How much frustration a ferromagnet on the Cairo pentagonal lattice survives, J = (−1, J₂)

Spins 1/2 sit on the infinite Cairo pentagonal lattice (the dual of the tiling 3².4.3.4). Its 2D cell has six sites (A1, A2, B1 to B4), and B2(0,−1) is B2 shifted by (0,−1) cells. Each cell's ten bonds form two symmetry classes:
class 1, J₁ = −1: A1–B1, A1–B2(0,−1), A1–B3, A1–B4, A2–B1(1,0), A2–B2, A2–B3, A2–B4(1,1) (making a connected net)
class 2, J₂ > 0: B1–B2, B3–B4(1,0) (making dimers)
H = Σ J Sᵢ·Sⱼ counts each bond once, with ħ = 1. Bound J₂*, the largest J₂ at which the fully polarized state is a ground state.

Bounds are rounded outwards (lower ones down, upper ones up), and a tiny safety margin can shift even round values. Gaps and percentages come from the printed bounds.

Let p₁, p₂ average the singlet projector Π = 1/4 − S·S by class. A cell's energy exceeds the polarized state's by 8p₁ − 2J₂p₂. Three spins obey aΠ₁₂ + bΠ₂₃ ≥ Π₁₃/(1/a + 1/b) for a, b > 0, like conductances in series. The path B1–A2(−1,0)–B4(0,1)–A1(0,1)–B2 spans a class-2 bond. Sharing each ferromagnetic coupling among that path's symmetry copies gives 1 to each of its four class-1 bonds. So J₂* ≥ 1/(4 × 1) = 1/4.

To test a magnon, tilt the spins by small angles proportional to u = 1, −1, 2, −2, 0, 0 on A1, A2, B1, B2, B3, B4, changing sign with each step along the first or second axis. A bond's Π is then proportional to (Δu)², and by class Σ(Δu)² is 8 × 1² = 8 and 16. So J₂* ≤ 8/16 = 1/2 = 0.5.

Each of these optimized states lies below the polarized one for J₂ over its entry, by interval arithmetic.
state | J₂* ≤
two magnons over 3000 nearby relative positions, with Bloch phases (0°, 0°) per cell | 0.488
three magnons over 9000 nearby relative positions, with Bloch phases (0°, 0°) per cell | 0.496
twelve unentangled spins, repeated by (1,1) (1,−1), with p₂ = 0.20 | 0.529
one 12-site cluster, repeated by (1,1) (1,−1), with p₂ = 0.72 | 0.472
two 12-site clusters joined by six 4-site gates, repeated by (2,−2) (1,1), with p₂ = 0.74 | 0.453
A search for compact bound states of four magnons found none that beats one magnon.

Spread the coefficients of 8p₁ − 2J₂p₂ over a cluster to make an operator W, perhaps with added terms whose weights cancel over equivalent places. If W ≥ 0, then summing its symmetry copies shows that no state lies below the polarized one, so J₂* ≥ J₂. Here are six of 48 clusters tried with tuned weights, each the best trade-off of bound and simplicity in its size range, except V, picked as a weaker contrast:
I, B1 with two of its three neighbours and two further sites: B1, A1, A2(−1,0), B4, B3(−1,0)
II, a class-2 bond with its four neighbours and two further sites: B1, B2, A1, A2, A1(0,1), A2(−1,0), B3, B4(0,1)
III, a class-1 bond with its five neighbours and four further sites: A1, B1, B2, B3, B4, A2(−1,0), B2(0,−1), B3(−1,0), A2, B4(0,1), A1(0,1)
IV, a class-2 bond with its four neighbours and six further sites: B1, B2, A1, A2, A1(0,1), A2(−1,0), B3, B4(0,1), B4, B3(−1,0), B3(0,1), B4(1,1)
V, A1 with its four neighbours and eight further sites: A1, B1, B3, B4, B2(0,−1), B2, B1(0,−1), B3(−1,0), B4(1,0), A2, A2(−1,0), A2(0,−1), A2(−1,−1)
VI, B1 with its three neighbours and ten further sites: B1, B2, A1, A2(−1,0), B3, B4(0,1), A2, A1(0,1), B4, B3(−1,0), B3(0,1), B4(1,1), A1(−1,0), A2(−1,−1)
The table has the best J₂ at which a search by Newton's method certified each, to 0.001, with the number of free weights in brackets.
cluster | sites | equal weights | tuned weights | added pair terms | added four-site terms | gap relative to 0.453 | seconds
I | 5 | 0.249 | 0.249 (1) | none free | none free | 45% | <0.1
II | 8 | 0.249 | 0.249 (1) | 0.340 (2) | none free | 25% | 0.7
III | 11 | 0.207 | 0.303 (11) | 0.373 (40) | not run | 18% | 8
IV | 12 | 0.249 | 0.326 (3) | 0.364 (6) | not run | 20% | 2
V | 13 | 0.222 | 0.249 (2) | 0.384 (6) | not run | 15% | 3
VI | 14 | 0.214 | 0.326 (8) | 0.376 (28) | not run | 17% | 22

At J₂ = 0.32, number the sites of IV from 1 to 12 and share out these weights evenly:
Π, class 1, total 8: 3.52 over 1–3, 1–6, 2–4, 2–5; 2.3 over 3–7, 4–7, 5–8, 6–8; 2.18 over 3–9, 4–12, 5–11, 6–10
Π, class 2, total −0.64: −0.32 over 1–2; −0.32 over 9–10, 11–12
Interval Cholesky factorization proves W ≥ 0.0047 outside the polarized multiplet, where it vanishes, so J₂* ≥ 0.32. The table's 0.326 comes from a separate certificate at that J₂, with the weights tuned to seven decimals.

The best lower bound is the table's entry for V with added pair terms, whose certificate isn't printed. So 0.384 ≤ J₂* ≤ 0.453. Cluster V closes 66% of the distance from 0.25 to 0.453. The softest single magnon found would put the threshold at 0.500, which the state of two 12-site clusters joined by six 4-site gates proves too high by at least 0.047.